Two proposed lower bounds for 3 spin-polarized electrons in a 2D trap

In the 2D continuum and in oscillator units, 3 spin-polarized electrons have H = Σ (pᵢ² + rᵢ²)/2 + Σ 12/rᵢⱼ, with three pairs. E is the lowest energy.
Test these claims.
(a) The oscillator shells give at least 5, and by convexity the classical potential energy is at least 54/36^(1/3), so E ≥ 5 + 54/36^(1/3).
(b) Keep 0.2 of the trap with the kinetic energy, which scales the energy without repulsion, 5, and 0.8 with the repulsion, for a classical minimum: E ≥ 5·√0.2 + 0.8^(1/3)·54/36^(1/3).

Final and intermediate bounds are rounded outwards (lower ones down, upper ones up), with their coefficients rounded in the safe direction. Gaps come from the printed bounds.

1. A determinant. Fill the unit oscillator's orbitals, labelled by right and left circular quanta: (0,0) (1,0) (0,1) for all spins parallel. The pair distribution follows from the form factors ⟨a|e^(ik·r)|b⟩, quoted without e^(−x/2), where x = k²/2. Each mode contributes the Laguerre polynomial Lₙ(y) on the diagonal, and the squared modulus (m!/n!)y^(n−m)[Lₘ^(n−m)(y)]² between m < n quanta, with y = x/2. The squared form factors between different orbitals are x/2 for (0,0)(1,0), (0,0)(0,1); x²/4 for (1,0)(0,1).
The diagonal form factors sum to 3 − x, whose square is 9 − 6x + x².
Exchange removes the sum of all squared moduli, 3 + x².
Halving the rest, Σ⟨e^(ik·rᵢⱼ)⟩ = (3 − 3x)e^(−x). By Fourier transformation, xʲe^(−x) adds to ⟨rˢ⟩ the Gaussian's value times (−s/2)(1 − s/2)…(j − 1 − s/2).
In Σ⟨1/rᵢⱼ⟩ the powers of x count as 1, 1/2 times √(π/2), which gives (3 − 3/2)·√(π/2) ≤ 1.8800.
No particle can lose a quantum, so the centre of mass is in its ground state, and the relative motion has the oscillator energy 2 + 2 = 4, half of it kinetic.

2. The upper bound. Stretching only the relative coordinates by t gives ⟨H⟩ ≤ 1 + 2/t² + 2t² + 22.56/t. At t = 1.8, E ≤ 20.64.

3. A bound that holds. 1/r is convex in r², so 1/r ≥ 3/(2d) − r²/(2d³) for any d > 0, which leaves a solvable oscillator. The sum of rᵢⱼ² is the particle number times the sum of squared distances from the centre of mass, so only the relative modes soften, to a frequency Ω. Here Ω² = 1 − 36/d³ and the constant is 54/d. Filling shells, the relative modes give at least 4Ω. At and near the optimized d:
d = 3.4: Ω = √(1 − 36/3.4³) ≥ 0.2899 and E ≥ 1 + 4·0.2899 + 54/3.4 ≥ 18.04
d = 4.3: Ω = √(1 − 36/4.3³) ≥ 0.7397 and E ≥ 1 + 4·0.7397 + 54/4.3 ≥ 16.51

4. The claims.
(a) comes to 21.35 (rounded down), and is false: the trial state lies at least 0.71 below it. Both numbers use the whole trap.
(b) comes to 17.41 (rounded down), and is sound. The trap is at least Σ rᵢⱼ²/6, and each of the 3 terms 0.8r²/6 + 12/r is bounded by its own minimum.

Result: 18.04 ≤ E ≤ 20.64. Relative to the trial energy's rise above the free level, 20.64 − 5 = 15.64, the gaps are 16.6% (tangent) and 20.7% (claim (b)).